Ground-state energy in 12 dimensions of matter with the Gaussian core exp(−2r²)

Identical classical particles lie in 12 dimensions at mean density 1, with the pair energy v(r) = exp(−2r²). Bound e₀, the infimum of the energy per particle e over all periodic configurations, with any cell and any number of particles in it.

Bounds are rounded outwards (lower ones down, upper ones up). Gaps come from the printed bounds.

Write v = s + w with s ≥ 0 and ŵ ≥ 0. This Gaussian has v̂(0) = (π/2)⁶ = 15.02, more than v(0) = 1, so take w = v and s = 0. Poisson summation gives
e = b + ½ Σ n s(r) + ½ Σ m ŵ(k),
where n is the mean number of partners at distance r, m ≥ 0 is the Bragg intensity at |k| > 0 (1 for each reciprocal vector of a lattice), and transforms use exp(−2πik·x). Both sums are nonnegative, as in Onsager's argument, so e₀ ≥ b = [ŵ(0) − w(0)]/2 ≈ (15.021706 − 1)/2, which rounds down to 7.010853.

Crystals, with the nonzero sum taken over all shells and its tail bounded:
crystal | first two r (n) | first two k (m) | ½ Σ m ŵ | e, at most
Coxeter–Todd | 1.52 (756), 1.861 (4032) | 1.52 (756), 1.861 (4032) | 0.0650 | 7.0759
D₁₂⁺ | 1.414 (264), 1.732 (2048) | 1.414 (264), 1.732 (2048) | 0.1084 | 7.1193
D₁₂* | 1.059 (24), 1.498 (264) | 1.335 (264), 1.888 (7944) | 0.3024 | 7.3133
D₁₂ | 1.335 (264), 1.888 (7944) | 1.059 (24), 1.498 (264) | 0.7417 | 7.7526
ℤ¹² | 1 (24), 1.414 (264) | 1 (24), 1.414 (264) | 1.4041 | 8.4150

The sums can't both be small. For any radial Schwartz function g, Σ n g(r) − Σ m ĝ(k) = ĝ(0) − g(0), so g ≤ s and ĝ ≥ −ŵ give Cohn and Kumar's bound e₀ ≥ b + [ĝ(0) − g(0)]/2. One shell, the same in r and k, satisfies this identity for every cubic in x = πr² times e⁻ˣ if x² − 12x + 28 = 0 and n = m = eˣ/((1/3)x − 1). The larger root is x = 8.828, so r = 1.6764 and n = 3513. A cubic can thus gain at most (3513/2)(0 + 1.426×10⁻⁵), which rounds up to 0.0251. With x = πr² and y = πk², the transform takes x, x², x³ times e⁻ˣ to 6 − y, 42 − 14y + y², 336 − 168y + 24y² − y³ times e⁻ʸ. So
g = (−0.112 − 0.0281x + 0.0106x² − 0.000683x³) e⁻ˣ has
ĝ = (−0.064888 − 0.005556y − 0.005792y² + 0.000683y³) e⁻ʸ.
Interval arithmetic proves both inequalities for this pair, which gains 0.023556: e₀ ≥ 7.034.

Optimized polynomials, verified in the same way. Gaps are relative to the correlation energy, 0.4350, by which the upper bound undercuts the 7.5109 of uncorrelated particles. The shells (uncertified) are the first with a weight over 0.001 in the relaxed optimum, the cheapest n, m ≥ 0 that obey Poisson's formula to that degree. No configuration need have them.
degree | r (n) | k (m) | lower bound | gap | seconds
3 | 1.676 (3513) | 1.676 (3513) | 7.0358 | 9.2% | 0.08
7 | 1.611 (1930), 2.229 (6.98×10⁴) | 1.611 (1930), 2.229 (6.98×10⁴) | 7.0504 | 5.9% | 0.1
11 | 1.595 (1646), 2.153 (3.92×10⁴) | 1.595 (1646), 2.153 (3.92×10⁴) | 7.0547 | 4.9% | 0.1
19 | 1.589 (1551), 2.123 (3.07×10⁴) | 1.589 (1551), 2.123 (3.07×10⁴) | 7.0563 | 4.5% | 0.2
31 | 1.588 (1540), 2.119 (2.97×10⁴) | 1.588 (1540), 2.119 (2.97×10⁴) | 7.0564 | 4.5% | 0.4
So 7.0564 ≤ e₀ ≤ 7.0759.

On the Coxeter–Todd crystal, the slack n (s − g)/2 or m (ŵ + ĝ)/2 of the last g is shared as 11.5% at r = 1.52, 20.2% at r = 1.861, 0.3% at r = 2.149, 30.5% at k = 1.52, 31.4% at k = 1.861, 0.4% at k = 2.149 and 5.7% farther out.